Raising a lower bound with cutting planes, one fixed square at a time: one Si–H σ bond and one lone pair of the molecule C[SiH](N)N with its Si–H8 bond stretched to 2.00 Å

The molecule CH₈N₂Si (SMILES C[SiH](N)N, with its heavy atoms numbered from the left), with its Si–H8 bond stretched from 1.47 to 2.00 Å. We keep 4 electrons in 3 localized RHF/6-31G orbitals, and freeze the other 38. Filled in the mean field: 1 = sp(N4), 2 = σ(Si–H8). Empty: 3 = σ*(Si–H8).

Let a_p and b_p remove an up and a down electron from orbital p, and E_pq = a_p†a_q + b_p†b_q. Then H = Σ h_pq E_pq + ½ Σ (pq|rs) (E_pq E_rs − δ_qr E_ps) is defined by these rounded integrals, with h_pq = h_qp and (pq|rs) = (qp|rs) = (rs|pq). Any others are set to zero. That can drop small repulsion integrals, apart from their mean field, which we add to h. With that and the rounding, this H is only a model of the active space. Energies are in millihartree.
h11 = −1460, h22 = −1279, h33 = −939, h12 = 37, h13 = −26, h23 = −7
(11|11) = 645, (11|22) = 187, (11|33) = 237, (22|22) = 479, (22|33) = 430, (33|33) = 425
(12|12) = 3, (13|13) = 21, (23|23) = 119
(11|12) = −12, (11|13) = 75, (11|23) = 35, (22|12) = 11, (22|13) = −33, (22|23) = −62, (33|12) = 4, (33|13) = −24, (33|23) = −31
(12|23) = −17, (13|23) = 8

E₀ is the lowest energy of this finite-basis H for 4 electrons with total spin 0. ⟨H⟩ is linear in the moments γ_pq = ⟨E_pq⟩ and Γ(pq|rs) = ⟨E_pq E_rs⟩ − δ_qr γ_ps, the spin-free one- and two-electron reduced density matrices (RDMs). As H is real, we can take the state to be real, with γ_pq = γ_qp and Γ(pq|rs) = Γ(rs|pq) = Γ(qp|sr). Minimizing ⟨H⟩ over all values of the moments that meet a chosen set of necessary conditions is a semidefinite program, and gives a lower bound (the variational 2-RDM method, or bootstrap).

Our operators are the excitations E_pq, the triplet excitations M_pq = √6 b_p†a_q, the singlet pairs S_pq = b_q a_p + b_p a_q, the triplet pairs T_pq = √6 a_q a_p, the hole pairs S† and T†, and c_p = √2 a_p and c†. The square roots only clear fractions. Averaging a state over all directions of its spin leaves γ and Γ unchanged, so we always do so, for trial states too. Then γ and Γ determine the averages of our operators' products. Normal ordering gives
⟨E_pq†E_rs⟩ = δ_pr γ_qs + Γ(qp|rs)
⟨M_pq†M_rs⟩ = 3δ_pr γ_qs − Γ(qp|rs) − 2Γ(qs|rp)
⟨S_pq†S_rs⟩ = Γ(pr|qs) + Γ(ps|qr)
⟨c_p†c_q⟩ = γ_pq
For holes, replace γ_pq by 2δ_pq − γ_pq, and add 2δ_pq w_rs + 2δ_rs w_pq − δ_ps w_rq − δ_rq w_ps to each Γ(pq|rs), where w = δ − γ.

The N-representability conditions that we impose are:
- Sum rules, two for the number of electrons and one for the total spin: R = Σ γ_pp − 4, R_pq = Σ_r Γ(pq|rr) − 3γ_pq and V_pq = Σ_r Γ(pr|rq) are zero.
- Box bounds: 0 ≤ γ_pp ≤ 2, 0 ≤ Γ(pp|qq) ≤ 4, and any other γ is within ±1 and Γ within ±2.
- ⟨A†A⟩ ≥ 0 for each single operator A above.
- The square O†O has ⟨O†O⟩ ≥ 0 for every real combination O of the operators in a chosen basis, so that their moment matrix ⟨A†B⟩ is positive semidefinite. It has a block for each type of operator, and the constant 1 counts as type E. Complete blocks give the P (S, T), Q (S†, T†) and G (E, M) conditions. With only two holes, Q alone would already be exact.

This H is small enough to diagonalize, so we do that first. To make a trial state, we take the main kets of the exact lowest state, and optimize and round their amplitudes. This trial state, which we don't normalize, gives an upper bound. In its kets, pq creates the singlet pair a_p†b_q† + a_q†b_p†, and pp creates a_p†b_p†.
ψ = 200|11 22⟩ − 30|11 33⟩ + 3|12 33⟩ − 3|22 33⟩
Its energy is U ≈ −3630.156, and its correlation energy, counted from its first ket, is 18.2. The orbitals hold 2.00, 1.96 and 0.05 electrons, each rounded separately. By the gap we mean U minus the lower bound, and by a gain or loss a rise or fall of the lower bound. We also solve with complete blocks beforehand, and use that bound and E₀ to judge our progress and decide when to stop.

We start with the operators that act on a single orbital:
Complete blocks: c, c†
Block E: 1, E11, E22, E33
Block M: M11, M22, M33
Block S: S11, S22, S33
Block S†: S11†, S22†, S33†
The bound is then −4723.

Instead of enlarging the basis, we now add cutting planes: single conditions ⟨O†O⟩ ≥ 0, in which O has up to 4 terms with fixed coefficients. The most violated cut on a few operators is the lowest eigenvector of their moment matrix at the minimizer. We also try 1 − θ times that matrix plus θ times the trial state's, which favours an O that nearly annihilates ψ. The eigenvectors are scaled and rounded to integers.

If the square averages to −v at the minimizer and to s in ψ, then moving the minimizer a fraction v/(v + s) of the way to ψ satisfies the cut. So its gain has the ceiling gap × v/(v + s). At each step we search all the operators, in the basis or not, for small sets that give a violated cut, and shortlist up to ten by cheap estimates that use ψ. We make their cuts for θ = 0, 0.5, 0.8 and 0.95, and discard any that the minimizer satisfies. We try the rest by solving again, and keep the best. Those that we show or work through are picked afterwards: the winner, and a random sample that favours cuts from the same set. Choices are made before rounding, and ties or very near ties are broken arbitrarily. Gains, losses and computed bounds follow from the rounded gaps, so a very small gain or loss shows as zero. Moments, matrix entries, weights and other diagnostics are each rounded from unrounded values, so they can disagree in the last digits, or show as zero when small. Numbers are computed in floating point unless they are called proved. Proved bounds are rounded outwards, and the windows between them come from the printed numbers, as do percentages. By the minimizer we mean the optimal moments, taken near their analytic centre if they aren't unique.

The dual solution is a certificate: it writes ⟨H⟩ as the bound plus nonnegative terms, such as weighted squares. A term's slack is its value in ψ, so the slacks add up to the gap and show where the bound, or ψ, falls short. In a tight certificate, an operator's square can therefore have a large weight only if the operator nearly annihilates ψ. A certificate's split into squares isn't unique, so squares that we quote in different places can come from different splits.

Step 1. The gap is 1093. We try 12 cuts, and show 5.
Slack in each block or other part of the certificate, leaving out any that rounds to zero: box bounds 1084, c† 9.
Terms with most slack, taking at most one from each block: 198(2 + Γ(11|13)) has 396; 69(2 + Γ(12|31)) has 139; 63(2 + Γ(11|23)) has 125.
The minimizer has Γ(11|13) = −2 (0.00 in ψ; coefficient 150 in ⟨H⟩, counting every term with this moment). For A = M11 and B = M13,
⟨A†A⟩ = 3γ11 − 3Γ(11|11) = 0.04
⟨A†B⟩ = 3γ13 − 3Γ(11|13) = 6.52, ⟨B†B⟩ = 3γ33 − 2Γ(11|33) − Γ(13|31) = 0.01
In ψ, these entries are 0.00; 0, 0.00.
θ | O | ⟨O†O⟩ | in ψ | ceiling | gain
0 | A − B | −13 | <0.1 | 1093 | 405
0 | E11 + E13 − E22 + E23 | −19 | 0.1 | 1087 | 515
0.95 | 14 M11 − M31 | −155 | 6.1 | 1052 | 90
0 | S11† + S13† | −8.7 | <0.01 | 1093 | 405
0.95 | 2 S11† + 2 S13† − S22† | −51 | 0.1 | 1091 | 342
We keep the square of E11 + E13 − E22 + E23. To see why E22 and E11 go together, note that E22|11 22⟩ = E11|11 22⟩. So this ket of ψ is annihilated by E22 − E11. Its square averages to 0.089 in ψ, against 3.9 for E22 alone.

Step 2. The gap is 578. We try 9 cuts, and show 5.
Terms with most slack: 56(2 + Γ(11|13)) has 112; 49(2 − Γ(13|32)) has 98.
The minimizer has Γ(12|32) = 2 (0.00 in ψ; coefficient −34 in ⟨H⟩) and Γ(23|33) = 2 (0.00 in ψ; coefficient −62 in ⟨H⟩). For A = M12, B = M23 and C = M33,
⟨A†A⟩ = 3γ22 − 2Γ(11|22) − Γ(12|21) = 0.06
⟨A†B⟩ = −3Γ(12|32) = −6, ⟨B†B⟩ = 3γ33 − 2Γ(22|33) − Γ(23|32) = 0.32
⟨A†C⟩ = −Γ(12|33) − 2Γ(13|32) = −5.86, ⟨B†C⟩ = −3Γ(23|33) = −6, ⟨C†C⟩ = 3γ33 − 3Γ(33|33) = 0.05
In ψ, these entries are 0.00; 0, 0.13; 0, 0, 0.
θ | O | ⟨O†O⟩ | in ψ | ceiling | gain
0 | A + B + C | −35 | 0.1 | 576 | 201
0 | M12 + M13 + M23 + M33 | −53 | 0.2 | 576 | 331
0 | M13 + M23 + M33 | −35 | 0.2 | 575 | 228
0.5 | 2 S13 − 2 S33 − S12 − S22 | −63 | 3.8 | 545 | 173
0.95 | 2 S11† + 2 S13† − S22† | −51 | 0.1 | 577 | 202
We keep the square of M12 + M13 + M23 + M33. Since M23 puts an electron into the nearly full σ(Si–H8), it nearly annihilates ψ, and its square averages to only 0.13 there.

Step 3. The gap is 247.4. We try 10 cuts, and show 6.
Terms with most slack: 37(2 − Γ(11|12)) has 74; 23(2 + Γ(12|32)) has 46.
The minimizer has Γ(11|12) = 2 (0.00 in ψ; coefficient −24 in ⟨H⟩) and Γ(12|32) = −2 (0.00 in ψ; coefficient −34 in ⟨H⟩). For A = M11, B = M21 and C = M32,
⟨A†A⟩ = 3γ11 − 3Γ(11|11) = 0.147
⟨A†B⟩ = −3Γ(11|12) = −6, ⟨B†B⟩ = 3γ11 − 2Γ(11|22) − Γ(12|21) = 0.818
⟨A†C⟩ = −Γ(11|23) − 2Γ(12|31) = 4.37, ⟨B†C⟩ = −3Γ(12|32) = 6, ⟨C†C⟩ = 3γ22 − 2Γ(22|33) − Γ(23|32) = 5.03
In ψ, these entries are 0.00; 0.013, 0.13; 0, 0, 5.86.
θ | O | ⟨O†O⟩ | in ψ | ceiling | gain
0 | A + B − C | −27 | 6.0 | 202 | 54.7
0.5 | 2A + 2B − C | −81 | 6.5 | 229 | 106.9
0.8 | 3A + 3B − C | −157 | 7.3 | 236 | 109.5
0.95 | 3A + 2B | −67 | 0.7 | 245 | 81.9
0 | M11 + M12 + M21 − M23 | −51 | 0.3 | 246 | 90.1
0.8 | M11 + M12 − M23 | −32 | 0.1 | 247 | 78.0
We keep the square of 3 M11 + 3 M21 − M32. Since M21 puts an electron into the nearly full σ(Si–H8), it nearly annihilates ψ, and its square averages to only 0.13 there.

Step 4. The gap is 137.9. We try 21 cuts, and show 4.
Terms with most slack: 16(2 + Γ(13|23)) has 32; the square of S22† + 0.46 S33† + 0.16 S11† with weight 65 has 24; 11(2 + Γ(11|13)) has 22.
The minimizer has Γ(11|13) = −2 (0.00 in ψ; coefficient 150 in ⟨H⟩) and Γ(12|32) = −2 (0.00 in ψ; coefficient −34 in ⟨H⟩). For A = S11†, B = S13† and C = S22†,
⟨A†A⟩ = 4 − 4γ11 + 2Γ(11|11) = 0.00
⟨A†B⟩ = −2γ13 + 2Γ(11|13) = −4.26, ⟨B†B⟩ = 2 − γ11 − γ33 + Γ(11|33) + Γ(13|31) = 0.14
⟨A†C⟩ = 2Γ(12|12) = 0.05, ⟨B†C⟩ = 2Γ(12|32) = −4, ⟨C†C⟩ = 4 − 4γ22 + 2Γ(22|22) = 0.64
In ψ, these entries are 0.00; 0, 0; 0.01, 0, 0.09.
θ | O | ⟨O†O⟩ | in ψ | ceiling | gain
0 | 2A + 2B + C | −49 | 0.1 | 138 | 44.0
0.95 | 2 S11† + 2 S13† − S12† | −48 | <0.1 | 138 | 19.1
0.5 | 2 S12† − 2 S13† + S33† | −52 | 3.7 | 129 | 25.6
0 | S13† + S22† | −7.2 | 0.09 | 136 | 16.9
We keep the square of 2 S11† + 2 S13† + S22†.

Step 5. The gap is 93.9. We try 16 cuts, and show 7.
Terms with most slack: 16(2 + Γ(13|23)) has 32; the square of S22† + 0.46 S33† + 0.17 S11† with weight 65 has 24; 4.9(2 − Γ(13|33)) has 10.
The minimizer has Γ(13|23) = −2 (−0.03 in ψ; coefficient 16 in ⟨H⟩). For A = S12† and B = S33†,
⟨A†A⟩ = 2 − γ11 − γ22 + Γ(11|22) + Γ(12|21) = 0
⟨A†B⟩ = 2Γ(13|23) = −4, ⟨B†B⟩ = 4 − 4γ33 + 2Γ(33|33) = 3.10
In ψ, these entries are 0.001; −0.059, 3.91.
θ | O | ⟨O†O⟩ | in ψ | ceiling | gain
0 | 2A + B | −13 | 3.7 | 73 | 25.7
0.8 | 4A + B | −29 | 3.5 | 84 | 28.9
0.95 | 12A + B | −93 | 2.6 | 91 | 31.0
0.5 | 2 M13 − M32 | −19 | 5.5 | 73 | 25.4
0.8 | M13 + M33 | −12 | <0.1 | 94 | 12.9
0.8 | 2 M22 + 2 M23 − 2 M33 − M31 | −164 | 6.1 | 91 | 7.3
0.95 | 6 S12† + 6 S23† + S33† | −345 | 3.2 | 93 | 15.7
We keep the square of 12 S12† + S33†.

Step 6. The gap is 62.9. We try 8 cuts, and show 7.
Slack by part: box bounds 20, cuts 17, S† 24, c† 2.
The minimizer has Γ(13|33) = 2 (0.00 in ψ; coefficient −48 in ⟨H⟩). For A = E13 and B = E33,
⟨A†A⟩ = γ33 + Γ(13|31) = 0.13
⟨A†B⟩ = Γ(13|33) = 2, ⟨B†B⟩ = γ33 + Γ(33|33) = 0.70
In ψ, these entries are 0.00; 0, 0.09.
θ | O | ⟨O†O⟩ | in ψ | ceiling | gain
0 | A − B | −3.2 | 0.09 | 61 | 9.8
0.95 | 2A − B | −6.8 | 0.09 | 62 | 10.7
0.5 | 2 M22 − M13 + M23 | −47 | 0.1 | 63 | 13.7
0 | M13 − M22 − M23 + M33 | −47 | 0.1 | 63 | 14.3
0.8 | M13 + M33 | −12 | <0.1 | 63 | 12.8
0.95 | S13 − S33 | −6.9 | 0.14 | 62 | 11.0
0.5 | S12† + S23† | −7.2 | <0.01 | 63 | 11.6
We keep the square of M13 − M22 − M23 + M33.

Step 7. The gap is 48.6. We try 13 cuts, and show 7.
Terms with most slack: the square of S22† + 0.46 S33† + 0.17 S11† with weight 65 has 24; the square of E11 + E13 − E22 + E23 with weight 58 has 8.
The minimizer has Γ(23|33) = 2 (0.00 in ψ; coefficient −62 in ⟨H⟩) and γ23 = −0.67 (0.00 in ψ; coefficient −14 in ⟨H⟩). For A = S23† and B = S33†,
⟨A†A⟩ = 2 − γ22 − γ33 + Γ(22|33) + Γ(23|32) = 0
⟨A†B⟩ = −2γ23 + 2Γ(23|33) = 5.33, ⟨B†B⟩ = 4 − 4γ33 + 2Γ(33|33) = 3.11
In ψ, these entries are 0; 0, 3.91.
θ | O | ⟨O†O⟩ | in ψ | ceiling | gain
0 | A − B | −7.6 | 3.9 | 32 | 2.6
0.5 | 2A − B | −18 | 3.9 | 40 | 3.3
0.8 | 3A − B | −29 | 3.9 | 43 | 3.6
0.95 | 11A − B | −114 | 3.9 | 47 | 4.0
0.5 | M21 − M23 − M33 | −23 | 0.3 | 48 | 2.5
0.8 | 3 M33 + M32 | −41 | 5.9 | 42 | 3.4
0.5 | S23 − S33 | −7.3 | 0.09 | 48 | 3.5
We keep the square of 11 S23† − S33†.

Step 8. The gap is 44.6. We try 6 cuts, and show 4.
The minimizer has Γ(12|31) = −2 (0.00 in ψ; coefficient 0 in ⟨H⟩) and Γ(11|23) = −1.74 (0.00 in ψ; coefficient 70 in ⟨H⟩). For A = S12† and B = S13†,
⟨A†A⟩ = 2 − γ11 − γ22 + Γ(11|22) + Γ(12|21) = 0
⟨A†B⟩ = −γ23 + Γ(11|23) + Γ(12|31) = −3.82, ⟨B†B⟩ = 2 − γ11 − γ33 + Γ(11|33) + Γ(13|31) = 0.13
In ψ, these entries are 0.00; 0, 0.
θ | O | ⟨O†O⟩ | in ψ | ceiling | gain
0 | A + B | −7.5 | <0.01 | 45 | 1.5
0 | M12 − M13 | −11 | <0.1 | 45 | 1.5
0.5 | M12 − M22 | −6.8 | 0 | 45 | 1.2
0.5 | S12† + S13† + S22† | −17 | 0.1 | 44 | 1.2
We keep the square of S12† + S13†.

Step 9. The gap is 43.1. We try 7 cuts, and show 4.
The minimizer has Γ(12|22) = −1.04 (0.00 in ψ; coefficient 22 in ⟨H⟩) and Γ(11|22) = 3.24 (3.91 in ψ). For A = S12†, B = S11† and C = S22†,
⟨A†A⟩ = 2 − γ11 − γ22 + Γ(11|22) + Γ(12|21) = 0
⟨A†B⟩ = −2γ12 + 2Γ(11|12) = 0.93, ⟨B†B⟩ = 4 − 4γ11 + 2Γ(11|11) = 0.01
⟨A†C⟩ = −2γ12 + 2Γ(12|22) = −1.80, ⟨B†C⟩ = 2Γ(12|12) = 0.06, ⟨C†C⟩ = 4 − 4γ22 + 2Γ(22|22) = 0.63
In ψ, these entries are 0.00; 0.00, 0.00; 0.01, 0.01, 0.09.
θ | O | ⟨O†O⟩ | in ψ | ceiling | gain
0 | 2A − B + C | −10 | 0.1 | 43 | 4.7
0 | 2 M12 − 2 M22 + M21 | −34 | 0.1 | 43 | 0.1
0.5 | M12 − M22 | −6.1 | 0 | 43 | 0.1
0.5 | S12† − S23† | −1.7 | <0.01 | 43 | 0.2
We keep the square of 2 S12† − S11† + S22†.

Step 10. The gap is 38.4. We try 10 cuts, and show 4.
The minimizer has Γ(11|12) = 0.42 (0.00 in ψ; coefficient −24 in ⟨H⟩). For A = S11† and B = S12†,
⟨A†A⟩ = 4 − 4γ11 + 2Γ(11|11) = 0.01
⟨A†B⟩ = −2γ12 + 2Γ(11|12) = 1.026, ⟨B†B⟩ = 2 − γ11 − γ22 + Γ(11|22) + Γ(12|21) = 0
In ψ, these entries are 0.00; 0.00, 0.00.
θ | O | ⟨O†O⟩ | in ψ | ceiling | gain
0 | A − B | −2.0 | 0 | 38 | 14.5
0.5 | 2 M12 − 2 M33 − M13 | −27 | <0.1 | 38 | 12.8
0.95 | 2 M33 + M23 | −7.7 | 0.13 | 38 | 10.3
0.8 | S23 − S33 | −2.4 | 0.09 | 37 | 9.7
We keep the square of S11† − S12†.

Step 11. The gap is 23.85. We try 12 cuts, and show 7.
Slack by part: single operators 0.1, cuts 10.8, S† 12.1, c† 0.9.
The minimizer has Γ(12|23) = 0.26 (0.00 in ψ; coefficient −34 in ⟨H⟩) and Γ(12|32) = 0.19 (0.00 in ψ; coefficient −34 in ⟨H⟩). For A = E12, B = E23, C = E21 and D = E32,
⟨A†A⟩ = γ22 + Γ(12|21) = 0.025
⟨A†B⟩ = Γ(12|32) = 0.188, ⟨B†B⟩ = γ33 + Γ(23|32) = 0.19
⟨A†C⟩ = Γ(12|12) = 0.03, ⟨B†C⟩ = γ13 + Γ(12|23) = 0.17, ⟨C†C⟩ = γ11 + Γ(12|21) = 0.19
⟨A†D⟩ = Γ(12|23) = 0.26, ⟨B†D⟩ = Γ(23|23) = −0.58, ⟨C†D⟩ = Γ(12|32) = 0.19, ⟨D†D⟩ = γ22 + Γ(23|32) = 1.78
In ψ, these entries are 0.0013; 0, 0.0444; 0.004, 0, 0.045; 0, −0.293, 0, 1.955.
θ | O | ⟨O†O⟩ | in ψ | ceiling | gain
0 | 2A − 2B + C − D | −3.0 | 1.0 | 17.9 | 5.83
0.5 | 3A − 3B + C − D | −5.7 | 0.68 | 21.3 | 8.73
0.8 | 4A − 4B + C − D | −8.8 | 0.42 | 22.8 | 8.56
0.95 | 6A − 6B − D | −14 | 0.1 | 23.7 | 6.41
0 | 2 E12 − 2 E23 − E32 | −2.2 | 1.0 | 16.4 | 3.80
0.5 | 2 M13 + 2 M22 − M11 | −5.7 | 0.02 | 23.8 | 7.90
0.5 | S12† − S23† | −0.68 | 0.001 | 23.8 | 3.77
We keep the square of 3 E12 − 3 E23 + E21 − E32. Note that E23|11 33⟩ = E32|11 22⟩. These kets have amplitudes −30 and 200 in ψ, so they cancel in E23 + 0.15 E32. Its square averages to 0.00044 in ψ, against 0.044 for E23 alone.

Steps 12 to 18, showing only what we keep:
step | gap | θ | O | ⟨O†O⟩ | in ψ | ceiling | gain
12 | 15.12 | 0 | S12† − S23† | −0.69 | 0.001 | 15.1 | 6.83
13 | 8.29 | 0.95 | 4 S11† + 4 S13† − S22† | −4.0 | 0.03 | 8.2 | 5.67
14 | 2.618 | 0.8 | 40 S12† + S33† | −9.1 | 0.63 | 2.45 | 0.910
15 | 1.708 | 0.8 | 7 S23† − 6 S22† − 5 S13† − S33† | −12 | <0.1 | 1.71 | 0.716
16 | 0.992 | 0 | M12 − M22 | −0.080 | 0 | 0.99 | 0.170
17 | 0.822 | 0.8 | 20 S23† − S22† | −0.57 | 0.088 | 0.71 | 0.177
18 | 0.645 | 0.95 | 6 E23 + 4 E13 + 2 E12 + E32 | −0.80 | 0.052 | 0.61 | 0.168

With 18 cuts, the bound is −3630.633 and the gap is 0.477. We stop here to keep the program small. These are the cuts' weights in the final certificate, and what each is now worth:
step | gain when added | weight now | loss if removed now
1 | 515 | 0 | 0.000
2 | 331 | 0 | 0.000
3 | 109.5 | 0 | 0.000
4 | 44.0 | 0 | 0.000
5 | 31.0 | 0 | 0.000
6 | 14.3 | 0.48 | 0.313
7 | 4.0 | 0 | 0.000
8 | 1.5 | 32 | 31.7
9 | 4.7 | 0 | 0.000
10 | 14.5 | 11 | 0.519
11 | 8.73 | 0 | 0.000
12 | 6.83 | 14 | 4.08
13 | 5.67 | 3.1 | 5.88
14 | 0.910 | 0.089 | 0.809
15 | 0.716 | 0.081 | 0.383
16 | 0.170 | 0.050 | 0.001
17 | 0.177 | 0.56 | 0.342
18 | 0.168 | 0.23 | 0.168
Putting the cuts' terms into the basis instead (13 more operators), so that the solver can choose the coefficients, leaves a gap of 0.071.

For comparison, we can always take the most violated cut that we find, with θ = 0. To offset the factors √6, we divide the violations in blocks M, T and T† by 3 before comparing them. That gives these cuts and gaps: S13† − S22† + S23† → 953; S12† + S13† + S22† − S23† → 675; S13 + S23 − S33 → 516; S11† + S12† + S13† − S23† → 450; S11† − S12† + S13† − S22† → 365; S11† + S13† + S23† → 71.8; 2 S23 + 2 S33 + S12 → 68.4; 2 S13 + S22 + S23 + S33 → 35.6; 2 S12 + 2 S33 − S23 → 16.40; 3 S13† + 3 S23† + 2 S22† + S33† → 15.76. After as many cuts, the search above had 23.85.

Completing every block, which gives all of P, Q and G, would leave a gap of 0.071. Adding the T1 and T2 conditions as well, ⟨O†O + OO†⟩ ≥ 0 for every cubic O, would leave 0.071.

For a proof in whole numbers, we take the conditions that we chose, and leave out operators or split blocks wherever that loses little. We then search for whole numbers near their sum-of-squares certificate for 4000⟨H⟩, by lattice reduction and simulated annealing, having found nothing good enough for 20⟨H⟩, 40⟨H⟩, 100⟨H⟩, 400⟨H⟩ or 1000⟨H⟩. Each Gram matrix Z below is given by its lower triangle. It is positive semidefinite, since in Gaussian elimination every pivot is positive, and so Σ Z_AB ⟨A†B⟩ ≥ 0.

S11†: 821274
S22†: 52188 756013
S33†: 21000 114371 17513
Pivots: 821274, 752697, 0.72

c1†: 986646
c2†: −115447 13991
c3†: −5061 609 27
Pivots: 986646, 483, 0.45

Single squares, with |O|² = O†O: 885|6 E23 + 4 E13 + 2 E12 + E32|² + 1929|M13 − M22 − M23 + M33|² + 187060|S13†|² + 296116|S12†|² + 46000|S11† − S12†|² + 129050|S12† + S13†|² + 57027|S12† − S23†|² + 12297|4 S11† + 4 S13† − S22†|² + 356|40 S12† + S33†|² + 329|7 S23† − 6 S22† − 5 S13† − S33†|² + 2235|20 S23† − S22†|²
Sum rules: 34221 R − 333543 R11 + 47308 R12 − 153804 R13 − 16120 R22 + 21900 R23 + 764200 R33 − 504509 V11 + 40692 V12 − 33202 V13 − 584871 V22 − 272260 V23 + 55191 V33
Subtract the averages of all these from 4000⟨H⟩. For example, these coefficients of 4000⟨H⟩ split as follows:
γ12: 296000 = 207030 (single squares) + 230894 (c†) − 141924 (sum rules)
Γ(11|12): −96000 = −184000 (single squares) + 88000 (sum rules)
Γ(12|21): 12000 = 1101333 (single squares) − 1089380 (sum rules) + 47 (remainder)
Γ(12|33): 32000 = −15314 (single squares) + 47308 (sum rules) + 6 (remainder)
Γ(13|13): 84000 = 84000 (S†)
Γ(13|23): 64000 = 64040 (single squares) − 40 (remainder)
Γ(13|31): 84000 = 533318 (single squares) − 449318 (sum rules)
Γ(23|23): 476000 = 18516 (single squares) + 457484 (S†)
Γ(23|32): 476000 = 1005680 (single squares) − 529680 (sum rules)
The remainder is −14494952 − 13220γ11 − 305γ22 + 52γ33 − 2Γ(11|13) − 130Γ(11|22) + 114Γ(11|33) + 47Γ(12|21) + 32Γ(12|32) + 6Γ(12|33) − 40Γ(13|23) + 6Γ(22|23) + 4772Γ(22|33) − 2Γ(23|33), which by the box bounds is at least −14522792.
So E₀ ≥ −14522792/4000. The computed bound was −3630.633, so this shorter proof gives up 0.065.

With the trial state, we have proved −3630.698 ≤ E₀ ≤ −3630.155, a window of 0.543, or 3.0% of ψ's correlation energy. Our earlier diagonalization gave E₀ ≈ −3630.227, so the lower bound is off by 0.471 and the upper by 0.072.